Pair creation of bosons on a graph of five sites and seven bonds

The a are boson annihilation operators. Enclose the lowest eigenvalue E₀ of
  (a) H = 9a₁†a₁ + 9a₂†a₂ + 9a₃†a₃ + 9a₄†a₄ + 9a₅†a₅ + (2a₁a₂ + 2a₁a₃ + 2a₁a₄ + 2a₂a₃ + 2a₂a₄ + 2a₃a₄ + 2a₄a₅ + h.c.)
  (b) H = 18a₁†a₁ + 18a₂†a₂ + 18a₃†a₃ + 18a₄†a₄ + 18a₅†a₅ + (a₁a₂ + a₁a₃ + 3a₁a₄ + a₂a₃ + 3a₂a₄ + 3a₃a₄ + 3a₄a₅ + h.c.)
  (c) H = 10a₁†a₁ + 10a₂†a₂ + 10a₃†a₃ + 10a₄†a₄ + 11a₅†a₅ + (3a₁a₂ + 3a₁a₃ + 2a₁a₄ + 3a₂a₃ + 2a₂a₄ + 2a₃a₄ + 2a₄a₅ + h.c.)

Bounds are rounded outwards (lower ones down, upper ones up). Percentages come from the rounded numbers as printed.

(a) Write |A|² for A†A, and share each pair term between the squares of its two sites:
  |7a₁ + a₂† + a₃† + a₄†|² = 3 + 49a₁†a₁ + a₂†a₂ + a₃†a₃ + a₄†a₄ + (7a₁a₂ + 7a₁a₃ + 7a₁a₄ + a₃†a₂ + a₄†a₂ + a₄†a₃ + h.c.)
  |a₁† + 7a₂ + a₃† + a₄†|² = 3 + a₁†a₁ + 49a₂†a₂ + a₃†a₃ + a₄†a₄ + (7a₁a₂ + a₃†a₁ + a₄†a₁ + 7a₂a₃ + 7a₂a₄ + a₄†a₃ + h.c.)
  |a₁† + a₂† + 7a₃ + a₄†|² = 3 + a₁†a₁ + a₂†a₂ + 49a₃†a₃ + a₄†a₄ + (a₂†a₁ + 7a₁a₃ + a₄†a₁ + 7a₂a₃ + a₄†a₂ + 7a₃a₄ + h.c.)
  |a₁† + a₂† + a₃† + 8a₄ + a₅†|² = 4 + a₁†a₁ + a₂†a₂ + a₃†a₃ + 64a₄†a₄ + a₅†a₅ + (a₂†a₁ + a₃†a₁ + 8a₁a₄ + a₅†a₁ + a₃†a₂ + 8a₂a₄ + a₅†a₂ + 8a₃a₄ + a₅†a₃ + 8a₄a₅ + h.c.)
  |a₄† + 8a₅|² = 1 + a₄†a₄ + 64a₅†a₅ + (8a₄a₅ + h.c.)
Subtracting these from H with weights 1/7, 1/7, 1/7, 1/8, 1/8 leaves R, where
  56R = −107 + 89a₁†a₁ + 89a₂†a₂ + 89a₃†a₃ + 25a₄†a₄ + 49a₅†a₅ − (15a₂†a₁ + 15a₃†a₁ + 16a₄†a₁ + 7a₅†a₁ + 15a₃†a₂ + 16a₄†a₂ + 7a₅†a₂ + 16a₄†a₃ + 7a₅†a₃ + h.c.).
The quadratic part of 56R is |−a₁ − a₂ − a₃ + 7a₅|² + (8/11)|11a₁ − 2a₂ − 2a₃ − 2a₄|² + (104/99)|9a₂ − 2a₃ − 2a₄|² + (104/63)|7a₃ − 2a₄|² + (79/7)|a₄|², so E₀ ≥ −107/56 ≥ −1.9108.

For an upper bound, take (10 − a₁†a₂† − a₁†a₃† − a₁†a₄† − a₂†a₃† − a₂†a₄† − a₃†a₄† − a₄†a₅†)|0⟩. With amplitudes v₀ and vᵢⱼ, pair couplings g and frequencies ω, the energy is 2v₀Σ gᵢⱼvᵢⱼ + Σ (ωᵢ + ωⱼ)vᵢⱼ² over the squared norm. So ⟨H⟩ = [20·(−14) + 18 + 18 + 18 + 18 + 18 + 18 + 18]/107 = −154/107 ≤ −1.4392.

Hence −1.9108 ≤ E₀ ≤ −1.4392, a gap of 33% of the trial energy's depth below the vacuum (at 0). Numerically (uncertified) E₀ ≈ −1.7328, so the upper bound has 62% of the slack.

(b) Take
  |34a₁ + a₂† + a₃† + 3a₄†|² = 11 + 1156a₁†a₁ + a₂†a₂ + a₃†a₃ + 9a₄†a₄ + (34a₁a₂ + 34a₁a₃ + 102a₁a₄ + a₃†a₂ + 3a₄†a₂ + 3a₄†a₃ + h.c.)
  |a₁† + 34a₂ + a₃† + 3a₄†|² = 11 + a₁†a₁ + 1156a₂†a₂ + a₃†a₃ + 9a₄†a₄ + (34a₁a₂ + a₃†a₁ + 3a₄†a₁ + 34a₂a₃ + 102a₂a₄ + 3a₄†a₃ + h.c.)
  |a₁† + a₂† + 34a₃ + 3a₄†|² = 11 + a₁†a₁ + a₂†a₂ + 1156a₃†a₃ + 9a₄†a₄ + (a₂†a₁ + 34a₁a₃ + 3a₄†a₁ + 34a₂a₃ + 3a₄†a₂ + 102a₃a₄ + h.c.)
  |3a₁† + 3a₂† + 3a₃† + 34a₄ + 3a₅†|² = 36 + 9a₁†a₁ + 9a₂†a₂ + 9a₃†a₃ + 1156a₄†a₄ + 9a₅†a₅ + (9a₂†a₁ + 9a₃†a₁ + 102a₁a₄ + 9a₅†a₁ + 9a₃†a₂ + 102a₂a₄ + 9a₅†a₂ + 102a₃a₄ + 9a₅†a₃ + 102a₄a₅ + h.c.)
  |3a₄† + 34a₅|² = 9 + 9a₄†a₄ + 1156a₅†a₅ + (102a₄a₅ + h.c.)
Subtracting these from H with weights 1/68, 1/68, 1/68, 1/68, 1/68 leaves R, where
  68R = −78 + 57a₁†a₁ + 57a₂†a₂ + 57a₃†a₃ + 32a₄†a₄ + 59a₅†a₅ − (10a₂†a₁ + 10a₃†a₁ + 6a₄†a₁ + 9a₅†a₁ + 10a₃†a₂ + 6a₄†a₂ + 9a₅†a₂ + 6a₄†a₃ + 9a₅†a₃ + h.c.).
Its quadratic part is diagonally dominant, hence nonnegative, so E₀ ≥ −39/34 ≥ −1.1471.

For an upper bound, take (12 − a₁†a₄† − a₂†a₄† − a₃†a₄† − a₄†a₅†)|0⟩. So ⟨H⟩ = [24·(−12) + 36 + 36 + 36 + 36]/148 = −36/37 ≤ −0.9729.

Hence −1.1471 ≤ E₀ ≤ −0.9729, a gap of 18% of the trial energy's depth below the vacuum (at 0). Numerically E₀ ≈ −1.1182, so the upper bound has 83% of the slack.

(c) Take
  |16a₁ + 3a₂† + 3a₃† + 2a₄†|² = 22 + 256a₁†a₁ + 9a₂†a₂ + 9a₃†a₃ + 4a₄†a₄ + (48a₁a₂ + 48a₁a₃ + 32a₁a₄ + 9a₃†a₂ + 6a₄†a₂ + 6a₄†a₃ + h.c.)
  |3a₁† + 16a₂ + 3a₃† + 2a₄†|² = 22 + 9a₁†a₁ + 256a₂†a₂ + 9a₃†a₃ + 4a₄†a₄ + (48a₁a₂ + 9a₃†a₁ + 6a₄†a₁ + 48a₂a₃ + 32a₂a₄ + 6a₄†a₃ + h.c.)
  |3a₁† + 3a₂† + 16a₃ + 2a₄†|² = 22 + 9a₁†a₁ + 9a₂†a₂ + 256a₃†a₃ + 4a₄†a₄ + (9a₂†a₁ + 48a₁a₃ + 6a₄†a₁ + 48a₂a₃ + 6a₄†a₂ + 32a₃a₄ + h.c.)
  |a₁† + a₂† + a₃† + 8a₄ + a₅†|² = 4 + a₁†a₁ + a₂†a₂ + a₃†a₃ + 64a₄†a₄ + a₅†a₅ + (a₂†a₁ + a₃†a₁ + 8a₁a₄ + a₅†a₁ + a₃†a₂ + 8a₂a₄ + a₅†a₂ + 8a₃a₄ + a₅†a₃ + 8a₄a₅ + h.c.)
  |a₄† + 10a₅|² = 1 + a₄†a₄ + 100a₅†a₅ + (10a₄a₅ + h.c.)
Subtracting these from H with weights 1/32, 1/32, 1/32, 1/8, 1/10 leaves R, where
  160R = −426 + 210a₁†a₁ + 210a₂†a₂ + 210a₃†a₃ + 244a₄†a₄ + 140a₅†a₅ − (65a₂†a₁ + 65a₃†a₁ + 60a₄†a₁ + 20a₅†a₁ + 65a₃†a₂ + 60a₄†a₂ + 20a₅†a₂ + 60a₄†a₃ + 20a₅†a₃ + h.c.).
Its quadratic part is diagonally dominant, hence nonnegative, so E₀ ≥ −2.6625.

For an upper bound, take (13 − 2a₁†a₂† − 2a₁†a₃† − a₁†a₄† − 2a₂†a₃† − a₂†a₄† − a₃†a₄† − a₄†a₅†)|0⟩. So ⟨H⟩ = [26·(−26) + 20·4 + 20·4 + 20 + 20·4 + 20 + 20 + 21]/185 = −71/37 ≤ −1.9189.

Hence −2.6625 ≤ E₀ ≤ −1.9189, a gap of 39% of the trial energy's depth below the vacuum (at 0). Numerically E₀ ≈ −2.4758, so the upper bound has 75% of the slack.